Quantum Max Cut on a tube of 4 stacked triangles

On 12 qubits, hᵢⱼ = (1 − SWAPᵢⱼ)/2 projects on a singlet. Bound the top eigenvalue λ of Σ hᵢⱼ over the 21 edges 1–2, 1–3, 1–4, 2–3, 2–5, 3–6, 4–5, 4–6, 4–7, 5–6, 5–8, 6–9, 7–8, 7–9, 7–10, 8–9, 8–11, 9–12, 10–11, 10–12, 11–12.

Bounds are rounded outwards (lower ones down, upper ones up). Percentages come from the printed bounds, and the share of λ that the matching achieves is rounded down.

Any state's score bounds λ from below. A maximum cut, {1,5,6,7,11,12} | {2,3,4,8,9,10}, misses 2–3, 5–6, 8–9, 11–12, and scores 17/2 as a product state. Singlets on the matching 1–4, 2–5, 3–6, 7–10, 8–11, 9–12 leave 1/4 on the other edges, and score 6 + 15/4 = 9.75.

From above, a star of d edges has Σh ≤ (d+1)/2, so the positive parts of 2⟨h⟩ − 1 form a fractional matching. Its dual, yᵢ + yⱼ ≥ 1 with y = 1/2 on every vertex, gives λ ≤ (21 + 6)/2 = 13.5.

Squares of Hermitian operators are nonnegative, and expand by h² = h and {hᵢⱼ, hᵢₖ} = (hᵢⱼ + hᵢₖ − hⱼₖ)/2. Images are under the 12 symmetries generated by (1 2)(4 5)(7 8)(10 11), (2 3)(5 6)(8 9)(11 12) and (1 10)(2 11)(3 12)(4 7)(5 8)(6 9).
  (2 − (h₁,₂ + h₁,₃ + h₁,₄))² = 4 − 2(h₁,₂ + h₁,₃ + h₁,₄) − 0.5(h₂,₃ + h₂,₄ + h₃,₄), weight 8, 6 images
  (7 − 5h₁,₄ − 2(h₄,₅ + h₄,₆ + h₄,₇))² = 49 − 30h₁,₄ − 15(h₄,₅ + h₄,₆ + h₄,₇) − 5(h₁,₅ + h₁,₆ + h₁,₇) − 2(h₅,₆ + h₅,₇ + h₆,₇), weight 8, 6 images
  (8 − 5h₁,₄ − 2(h₄,₅ + h₄,₆) − 3h₄,₇)² = 64 − 37.5h₁,₄ − 18(h₄,₅ + h₄,₆) − 25.5h₄,₇ − 5(h₁,₅ + h₁,₆) − 7.5h₁,₇ − 2h₅,₆ − 3(h₅,₇ + h₆,₇), weight 1, 6 images
  (3 − 2(h₁,₂ + h₁,₃ + h₂,₃))² = 9 − 6(h₁,₂ + h₁,₃ + h₂,₃), weight 43, 2 images
The weighted sum is ≥ 0, with constant 6×8×4 + 6×8×49 + 6×64 + 2×43×9 = 3702. Dropping non-edges, each coefficient of −h should reach 294:
  1–2, 1–3, 2–3, 10–11, 10–12, 11–12: 2×8×2 + 8×0.5 + 43×6 = 294
  1–4, 2–5, 3–6, 7–10, 8–11, 9–12: 8×2 + 8×30 + 37.5 = 293.5, short by 0.5 each
  4–5, 4–6, 5–6, 7–8, 7–9, 8–9: 2×8×15 + 8×2 + 2×18 + 2 = 294
  4–7, 5–8, 6–9: 2×8×15 + 2×25.5 = 291, short by 3 each
Since h ≤ 1, λ ≤ (3702 + 12)/294 < 12.6327.

Diagonalization certifies 11.69271 ≤ λ ≤ 11.69272. Measured from the lower end, the stars are 15% off and these squares 8.0%. At level k of a hierarchy, a semidefinite program finds the best sum of squares of degree-k polynomials in Paulis or swaps:
  Pauli level 1 (10 moments): λ ≤ 16.5001, 41% off
  swap level 1 (160 moments): λ ≤ 11.9094, 1.9% off
  Pauli level 2 (160 moments, 0.2 s): λ ≤ 11.7803, 0.75% off
  swap level 1 plus products of two edges (790 moments, 2 s): λ ≤ 11.69272, <0.001% off

Uncertified ⟨h⟩ at swap level 1 (in brackets, the top eigenstate), for one edge of each symmetry class: 0.48 (0.46) on 1–2, 0.79 (0.80) on 1–4, 0.43 (0.44) on 4–5, 0.57 (0.50) on 4–7.

Total spin 6 scores 0. For each lower total spin S, the top eigenvalue, and its bound from swap level 1 with ⟨hS²⟩ = S(S+1)⟨h⟩ imposed:
  S = 5, irrep [11,1], dimension 12 − 1 = 11: x/2 ≈ 3.207, where x² − 10x + 23 = 0; bound 3.328
  S = 4, irrep [10,2], dimension 66 − 12 = 54: 5.881; bound 6.328
  S = 3, irrep [9,3], dimension 220 − 66 = 154: 8.173; bound 8.701
  S = 2, irrep [8,4], dimension 495 − 220 = 275: 9.863; bound 10.402
  S = 1, irrep [7,5], dimension 792 − 495 = 297: 10.990; bound 11.492
  S = 0, irrep [6,6], dimension 924 − 792 = 132: 11.693; bound 11.906
Only S = 0 has a bound reaching λ.

By the printed squares alone, the matching achieves 9.75/12.6327 ≥ 77.1% of λ.